Intensity-dependent Rabi model with a Kerr term: can a converged truncation be trusted?

A doublet (σz = ±1, σ₊ = σ₋† = |↑⟩⟨↓|) couples to an untruncated oscillator a. In units of a's quantum,
H = a†a + 6σz + 0.0001a†²a² + 0.45(a√(a†a) + √(a†a)a†)(σ₊ + σ₋).
Among the states that H connects to |0,↓⟩ (no quanta), the lowest level seems to settle when a few are kept. Is that plateau the sector's ground energy?

Bounds are rounded outwards (lower ones down, upper ones up). Gaps and percentages come from the printed numbers, and the percentage for the plateau is rounded up.

a√(a†a)σ₊ annihilates |0,↓⟩, and √(a†a)a†σ₊ and √(a†a)a†σ₋ alternately generate |0,↓⟩, |1,↑⟩, |2,↓⟩, |3,↑⟩, |4,↓⟩, …. In this chain d(n) = ⟨n|H|n⟩ and β(n) = ⟨n−1|H|n⟩², counting sites from 0.
|2j,↓⟩: d(2j) = 2j − 6 + 0.0001(2j)(2j−1) = 0.0004j² + 1.9998j − 6, β(2j) = 0.2025(2j)².
|2j+1,↑⟩: d(2j+1) = (2j+1) + 6 + 0.0001(2j+1)(2j) = 0.0004j² + 2.0002j + 7, β(2j+1) = 0.2025(2j+1)².
Thus d = −6, 7, −3.9998, 9.0006, −1.9988, 11.002, 0.003, 13.0042, … and β = 0, 0.2025, 0.81, 1.8225, 3.24, 5.0625, 7.29, 9.9225, ….

Cut after sites 1, 2, 3, 4, 6 and 8, the chain gives the upper bounds −6.01555830, −6.01605318, −6.01608594, −6.01608793, −6.01608812 and −6.01608812.

Further along, a flat wave of alternating sign has about this energy:
n | (d(n) + d(n+1))/2 | β(n+1) | β(n+2) | mean d minus both √β
2 | 2.5004 | 1.8225 | 3.24 | −0.650
4 | 4.5016 | 5.0625 | 7.29 | −0.448
10 | 10.51 | 24.5025 | 29.16 | 0.160
20 | 20.54 | 89.3025 | 98.01 | 1.19
40 | 40.66 | 340.4025 | 357.21 | 3.31
100 | 101.5 | 2065.7025 | 2106.81 | 10.2
200 | 204.5 | 8181.2025 | 8262.81 | 23.2
400 | 416.5 | 32562.2025 | 32724.81 | 55.2

For any weight q > 0, a link can lower the energy by at most qψ(n)² + (β/q)ψ(n−1)², by a completed square. So H ≥ diag R, with R(n) = d(n) − q(n) − β(n+1)/q(n+1) and q(0) = 0. The weights q(2j) = 0.625(2j) and q(2j+1) = 0.625(2j+1) give
R(2j) = 0.0004j² + 1.9998j − 6 − 0.625(2j) − 0.324(2j+1) = 0.0004j² + 0.1018j − 6.324,
R(2j+1) = 0.0004j² + 2.0002j + 7 − 0.625(2j+1) − 0.324(2j+2) = 0.0004j² + 0.1022j + 5.727.
So the lowest energy is E ≥ R(0) = −6.324.

Now keep up to 6 sites exact. For the tail, q(2j) = 0.5(2j) and q(2j+1) = 0.625(2j+1) give
R(2j) = 0.0004j² + 1.9998j − 6 − 0.5(2j) − 0.324(2j+1) = 0.0004j² + 0.3518j − 6.324,
R(2j+1) = 0.0004j² + 2.0002j + 7 − 0.625(2j+1) − 0.405(2j+2) = 0.0004j² − 0.0598j + 5.565.
Beyond site 5, R(n) ≥ R(6) = −5.265 ≥ x = −6.0161, so there the pivots of H − x, eliminated inwards by p(n) = d(n) − x − β(n+1)/p(n+1), are at least q(n). From q(6) = 3, rounding down:
p(5): 17.0181 − 7.29/3 → 14.5881
p(4): 4.0173 − 5.0625/14.5881 → 3.67027
p(3): 15.0167 − 3.24/3.67027 → 14.13393
p(2): 2.0163 − 1.8225/14.13393 → 1.88735
p(1): 13.0161 − 0.81/1.88735 → 12.58692
p(0): 0.0161 − 0.2025/12.58692 → 0.00001
All are positive, so E ≥ −6.0161. Each row below is a separate certificate, whose pivots keep more digits than the worked ones. With S = d(0) − E ≈ 0.0161:
last site kept | lower (pivots) | upper (chain cut there) | gap/S | time
1 | −6.0166 | −6.0155 | 0.068 | 4 ms
2 | −6.01655 | −6.01605 | 0.031 | 4 ms
3 | −6.0160903 | −6.0160859 | 2.7e-4 | 4 ms
4 | −6.0160895 | −6.0160879 | 9.9e-5 | 4 ms
5 | −6.016088139 | −6.016088106 | 2.0e-6 | 5 ms

So the plateau is the lowest level, to within 0.0002% of S. The last trial state peaks on site 0, |0,↓⟩, with ⟨a†a⟩ ≈ 0.00187 and ⟨σz⟩ ≈ −0.997 (uncertified). The first bound is short by 1912% of S.